Closed-form bounds for a C₂₁H₁₅ radical with four hexagons in the Hubbard model

The molecule is C₂₁H₁₅, with the SMILES [CH2]c1cc2ccc(C=C)cc2c2c1ccc1ccccc12. Its 21 carbons, numbered in that order, have one π orbital each, and the 24 bonds are 1–2–…–9, 10–11–…–21, 2–13, 4–11, 7–10, 12–21 and 16–21. The Hamiltonian is H = −t Σ hᵢⱼ + U Σ nᵢ↑nᵢ↓, where hᵢⱼ = Σσ (c†ᵢσ cⱼσ + h.c.) hops along a bond. Here t = 1 and U = 8, so energies are in units of t.

We bracket E₀, the lowest energy of this finite lattice model with 21 π electrons, from the bond graph and its spectrum. Working figures are rounded, while bounds come from interval arithmetic.

Bounds are rounded outwards (lower ones down, upper ones up), and working figures to the nearest. Gaps and percentages come from the printed bounds, and a percentage after “at least” is rounded down.

The graph is bipartite, with the 11 atoms 1, 3, 5, 7, 9, 11, 13, 15, 17, 19 and 21 on one sublattice and 10 on the other, so by Lieb's theorem the ground state has spin 1/2. Its adjacency matrix A has one zero eigenvalue, and the others are ±x, where y = x² solves y¹⁰ − 24y⁹ + 241y⁸ − … + 147 = 0. So x = 2.53690, 2.18104, 1.93485, 1.56821, 1.46920, 1.33369, 1, 0.91473, 0.71765 and 0.56143. Dropping the repulsion gives E₀ ≥ −2Σx ≥ −28.436.

At half filling the repulsion equals 4Σ(nᵢ − 1)². Give each atom all of its repulsion and half of each hop. Its d neighbours act as one orbital with hopping √d/2, so that star's lowest energy is 2 − √(4 + d). With two of degree 1, 11 of degree 2 and eight of degree 3, E₀ ≥ −2×0.2361 − 11×0.4495 − 8×0.6458 = −10.5831.

Langer and Mattis's bound splits H − 42 by spin, into two copies of Tσ + 2Σsᵢ(nᵢσ − ½), where Tσ is one spin's hopping and sᵢ = 2nᵢ,−σ − 1 = ±1 is conserved. With s the diagonal matrix of those signs, each is at least −½tr√(A² + 4 − 2(As + sA)). Changing sign on one sublattice reverses only the last term, so by concavity it can be dropped:
E₀ ≥ 42 − tr√(A² + 4) ≈ 42 − 2(3.2305 + 2.9592 + 2.7827 + 2.5415 + 2.4816 + 2.4039 + 2.2361 + 2.1993 + 2.1249 + 2.0773) − 2 = −10.0740, and the certified bound is E₀ ≥ −10.074.

For upper bounds, let the two spins fill the negative levels of −A with opposite staggered potentials ±Δ. At Δ = 3.7, with ω = √(x² + Δ²), each eigenvalue ±x contributes −x²/ω to the hopping energy and Δ/ω to the total staggered moment.

x | eigenvalues | ω | x²/ω | Δ/ω
2.53690 | 2 | 4.48619 | 1.43459 | 0.82475
2.18104 | 2 | 4.29499 | 1.10755 | 0.86147
1.93485 | 2 | 4.17536 | 0.89660 | 0.88615
1.56821 | 2 | 4.01862 | 0.61197 | 0.92071
1.46920 | 2 | 3.98102 | 0.54221 | 0.92941
1.33369 | 2 | 3.93303 | 0.45225 | 0.94075
1.00000 | 2 | 3.83275 | 0.26091 | 0.96536
0.91473 | 2 | 3.81139 | 0.21953 | 0.97077
0.71765 | 2 | 3.76895 | 0.13665 | 0.98171
0.56143 | 2 | 3.74235 | 0.08423 | 0.98868
0.00000 | 1 | 3.70000 | 0.00000 | 1.00000

The hopping energy is −11.49298, and the moment per atom is m = 0.930453. Each atom's double occupancy is (1 − mᵢ²)/4, and uneven moments only lower the total, so this spin-density wave's repulsion is at most 42(1 − m²) ≈ 5.63880, and E₀ ≤ −5.854. A self-consistent unrestricted determinant reaches −5.867, with |n↑ − n↓| = 0.97 (1, 9), 0.94 (3, 5, 6, 8, 10, 14, 15, 17, 18, 19, 20) and 0.91 (2, 4, 7, 11, 12, 13, 16, 21) on the atoms in brackets.

A product of singlets puts the six-electron ground state on the hexagons {2, 3, 4, 11, 12, 13} and {16, 17, 18, 19, 20, 21} (at most −2.0481 each) and the two-electron one on 5–6, 7–10, 8–9 and 14–15 (4 − √20 = −0.4721 each), and leaves one electron on atom 1. The other eight bonds average to zero, so E₀ ≤ −5.984.

With the product of singlets, −10.074 ≤ E₀ ≤ −5.984, a gap of 68% of that state's binding energy from separate atoms. A matrix-product state of bond dimension 200 reaches −7.545, so at least 38% of that gap is on the upper side. The ground state is also a trial state at any other U′, with energy E₀ + (U′ − 8)D, where D = Σ⟨nᵢ↑nᵢ↓⟩. Langer and Mattis's bound is −15.511 at U′ = 4 and −4.976 at U′ = 18.5, so (−4.976 + 7.545)/10.5 ≤ D ≤ (−7.545 + 15.511)/4. The mean double occupancy D/21 therefore lies between 0.011 and 0.095.